A sum of squares for spinless fermions on a square

The c are fermion operators, and n = c†c. There are N particles. Enclose the lowest eigenvalue E₀ of
  (a) H = −n₁n₂ − n₁n₄ − n₂n₃ − n₃n₄ − (3c†₁c₂ + 3c†₁c₄ + 3c†₂c₃ + 3c†₃c₄ + h.c.); N = 2
  (b) H = n₁n₂ + n₁n₄ + n₂n₃ + n₃n₄ − (c†₁c₂ + c†₁c₄ + c†₂c₃ + c†₃c₄ + h.c.); N = 2

Bounds are rounded outwards (lower ones down, upper ones up). Unless stated otherwise, percentages come from the rounded numbers as printed.

(a) The aim is to write the energy as a constant plus squares A†A, whose means cannot be negative. H is unchanged by complex conjugation and the site permutations (1 2 3 4) and (1 3). Average the ground state over the group that these generate, and write ≃ between operators that then have equal means. Then H ≃ −24c†₁c₂ − 4n₁n₂. Take
  A₁ = c₁ − c₂ + c₃ − c₄
    A₁†A₁ = n₁ + n₂ + n₃ + n₄ − (c†₁c₂ − c†₁c₃ + c†₁c₄ + c†₂c₃ − c†₂c₄ + c†₃c₄ + h.c.) ≃ 4n₁ − 8c†₁c₂ + 4c†₁c₃
  A₂ = 4 − 2n₂ + 6n₄ − 2c†₁c₂ − 2c†₂c₁ − 4c†₃c₂ − 9c†₄c₁ − 2n₁n₂ − 4n₁n₄ + n₂n₃ + 2n₃n₄
    A₂†A₂ = 16 + 85n₁ + 8n₂ + 84n₄ − 12n₁n₂ − 145n₁n₄ − 11n₂n₃ − 24n₂n₄ + 44n₃n₄ − 4n₁n₂n₃ + 8n₁n₂n₄ − 16n₁n₃n₄ + 8n₂n₃n₄ − 16n₁n₂n₃n₄ − (12c†₁c₂ + 90c†₁c₄ + 16c†₂c₃ + 18n₁c†₂c₄ + 8n₂c†₁c₃ − 18n₂c†₁c₄ + 2n₃c†₁c₂ + 18n₃c†₁c₄ + 16n₄c†₁c₂ + 32n₄c†₂c₃ + 36c†₁c†₃c₄c₂ − 16n₁n₄c†₂c₃ + 9n₂n₃c†₁c₄ + 8n₃n₄c†₁c₂ + h.c.) ≃ 16 + 177n₁ − 236c†₁c₂ − 124n₁n₂ − 24n₁n₃ − 100n₁c†₂c₃ − 52n₂c†₁c₃ − 4n₁n₂n₃ − 2n₁n₂c†₃c₄ − 16n₁n₂n₃n₄
  A₃ = 5c†₁c†₃ + 4c†₂c†₃ − 6c†₃c†₄ (a Q condition, as squares of pairs c†c† are called)
    A₃†A₃ = 77 − 25n₁ − 16n₂ − 77n₃ − 36n₄ + 25n₁n₃ + 16n₂n₃ + 36n₃n₄ − (20c†₁c₂ + 30c†₁c₄ + 24c†₂c₄ − 20n₃c†₁c₂ − 30n₃c†₁c₄ − 24n₃c†₂c₄ + h.c.) ≃ 77 − 154n₁ − 100c†₁c₂ − 48c†₁c₃ + 52n₁n₂ + 25n₁n₃ + 100n₁c†₂c₃ + 48n₂c†₁c₃
  (Σn − 2) ≃ −2 + 4n₁, whose mean is 0
Let W = 12A₁†A₁ + A₂†A₂ + A₃†A₃ − 18(Σn − 2), and compare it with the energy term by term:
operator | coefficient in W | in 18H
c†₁c₂ | 12·(−8) − 236 − 100 = −432 | −432
n₁n₂ | −124 + 52 = −72 | −72
n₁ | 12·4 + 177 − 154 − 18·4 = −1 | 0
c†₁c₃ | 12·4 − 48 = 0 | 0
n₁n₃ | −24 + 25 = 1 | 0
n₁c†₂c₃ | −100 + 100 = 0 | 0
n₁n₂n₃ | −4 | 0
n₂c†₁c₃ | −52 + 48 = −4 | 0
n₁n₂c†₃c₄ | −2 | 0
n₁n₂n₃n₄ | −16 | 0
1 | 16 + 77 − 18·(−2) = 129 | 0
So 18H ≃ W − 129 + n₁ − n₁n₃ + 4n₂c†₁c₃ + 4n₁n₂n₃ + 2n₁n₂c†₃c₄ + 16n₁n₂n₃n₄. As ⟨W⟩ ≥ 0 and products of n's have means in [0, 1] and the other terms in [−½, ½], E₀ ≥ (−129 − 1 − 2 − 1)/18 = −133/18 ≥ −7.3889.

For an upper bound, take the product (unnormalized; a ket lists its sites' occupations, and its own creation operators stand in the order of those sites):
  |10⟩ + |01⟩ on sites 1 and 4, with ⟨c†₁c₄⟩ = ⟨n₁⟩ = ⟨n₄⟩ = 1/2, ⟨n₁n₄⟩ = 0
  |10⟩ + |01⟩ on sites 2 and 3, with ⟨c†₂c₃⟩ = ⟨n₂⟩ = ⟨n₃⟩ = 1/2, ⟨n₂n₃⟩ = 0
The blocks are created one after another. Between two of them, hopping has mean 0, and densities are independent. This gives −12·(1/2) = −6 from the hopping and −2·(1/2)·(1/2) = −1/2 from the interaction. So ⟨H⟩ = −13/2 = −6.5.

Hence −7.3889 ≤ E₀ ≤ −6.5, a gap of 15% of the energy that the trial state gains by hopping (6). Numerically (uncertified) E₀ ≈ −6.5208, so the lower bound has 98% of the slack. Of the unrounded lower bound's slack in the ground state, in shares rounded to add up, the squares in turn hold 1%, 70%, 2%, and the leftover terms 27%.

(b) Average as before. Then H ≃ −8c†₁c₂ + 4n₁n₂. Take
  A₁ = 8n₁ − 5n₃ + 3n₄ − 5c†₁c₂ − 6c†₁c₄ − 7c†₂c₃ + 4c†₃c₂ + c†₃c₄ + 4c†₄c₁ − 4c†₄c₃ + 9n₁n₂ + 4n₂n₃ − 7n₃n₄
    A₁†A₁ = 80n₁ + 41n₂ + 90n₃ + 46n₄ + 200n₁n₂ − 80n₁n₃ − 4n₁n₄ − 89n₂n₃ + 30n₃n₄ + 46n₁n₂n₃ + 54n₁n₂n₄ − 112n₁n₃n₄ − 32n₂n₃n₄ − 126n₁n₂n₃n₄ − (40c†₁c₂ + 16c†₁c₃ + 36c†₁c₄ + 20c†₂c₃ − 34c†₂c₄ + 17c†₃c₄ + 87n₁c†₂c₃ + 30n₁c†₂c₄ + 24n₁c†₃c₄ − 20n₂c†₁c₃ + 54n₂c†₁c₄ − 4n₂c†₃c₄ − 25n₃c†₁c₂ + 18n₃c†₁c₄ + 32n₃c†₂c₄ + 15n₄c†₁c₂ − 22n₄c†₁c₃ + 37n₄c†₂c₃ − 52c†₁c†₂c₄c₃ + 38c†₁c†₃c₄c₂ + 5c†₁c†₄c₃c₂ + 27n₁n₂c†₃c₄ + 8n₂n₃c†₁c₄ − 35n₃n₄c†₁c₂ + h.c.) ≃ 257n₁ − 226c†₁c₂ + 36c†₁c₃ + 137n₁n₂ − 80n₁n₃ − 412n₁c†₂c₃ − 40n₂c†₁c₃ + 114c†₁c†₂c₄c₃ − 44n₁n₂n₃ − 126n₁n₂n₃n₄
  A₂ = 7c†₁c†₂ + 9c†₁c†₃ + 9c†₁c†₄ + 4c†₂c†₃ − 3c†₃c†₄ (a Q condition)
    A₂†A₂ = 236 − 211n₁ − 65n₂ − 106n₃ − 90n₄ + 49n₁n₂ + 81n₁n₃ + 81n₁n₄ + 16n₂n₃ + 9n₃n₄ − (36c†₁c₂ − 55c†₁c₃ + 27c†₁c₄ + 63c†₂c₃ + 75c†₂c₄ + 81c†₃c₄ − 63n₁c†₂c₃ − 63n₁c†₂c₄ − 81n₁c†₃c₄ + 28n₂c†₁c₃ − 36n₃c†₁c₂ − 27n₃c†₁c₄ − 12n₃c†₂c₄ + 27n₄c†₁c₃ + 21c†₁c†₂c₄c₃ − 36c†₁c†₄c₃c₂ + h.c.) ≃ 236 − 472n₁ − 414c†₁c₂ − 40c†₁c₃ + 155n₁n₂ + 81n₁n₃ + 414n₁c†₂c₃ + 40n₂c†₁c₃ − 114c†₁c†₂c₄c₃
  (Σn − 2) ≃ −2 + 4n₁, whose mean is 0
Let W = A₁†A₁ + A₂†A₂ + 54(Σn − 2):
operator | in W | in 80H
c†₁c₂ | −226 − 414 = −640 | −640
n₁n₂ | 137 + 155 = 292 | 320
n₁ | 257 − 472 + 54·4 = 1 | 0
n₁n₃ | −80 + 81 = 1 | 0
n₁c†₂c₃ | −412 + 414 = 2 | 0
n₁n₂n₃ | −44 | 0
c†₁c₃ | 36 − 40 = −4 | 0
n₂c†₁c₃ | −40 + 40 = 0 | 0
c†₁c†₂c₄c₃ | 114 − 114 = 0 | 0
n₁n₂n₃n₄ | −126 | 0
1 | 236 + 54·(−2) = 128 | 0
So 80H ≃ W − 128 − n₁ + 4c†₁c₃ + 28n₁n₂ − n₁n₃ − 2n₁c†₂c₃ + 44n₁n₂n₃ + 126n₁n₂n₃n₄. Thus E₀ ≥ (−128 − 1 − 2 − 1 − 1)/80 = −1.6625.

For an upper bound, take the state:
  2|1100⟩ + 5|1010⟩ + 2|1001⟩ + 2|0110⟩ − 2|0011⟩ on sites 1, 2, 3 and 4, with ⟨c†₁c₂⟩ = ⟨c†₁c₄⟩ = ⟨c†₂c₃⟩ = ⟨c†₃c₄⟩ = 10/41, ⟨n₁n₂⟩ = ⟨n₁n₄⟩ = ⟨n₂n₃⟩ = ⟨n₃n₄⟩ = 4/41
This gives −8·(10/41) = −80/41 from the hopping and 4·(4/41) = 16/41 from the interaction. So ⟨H⟩ = −64/41 ≤ −1.5609.

Hence −1.6625 ≤ E₀ ≤ −1.5609, a gap of 5.2% of the energy that the trial state gains by hopping (1.951). Numerically E₀ ≈ −1.5616, so the lower bound has over 99% of the slack. The squares hold 13%, 5%, and the leftover terms 82%.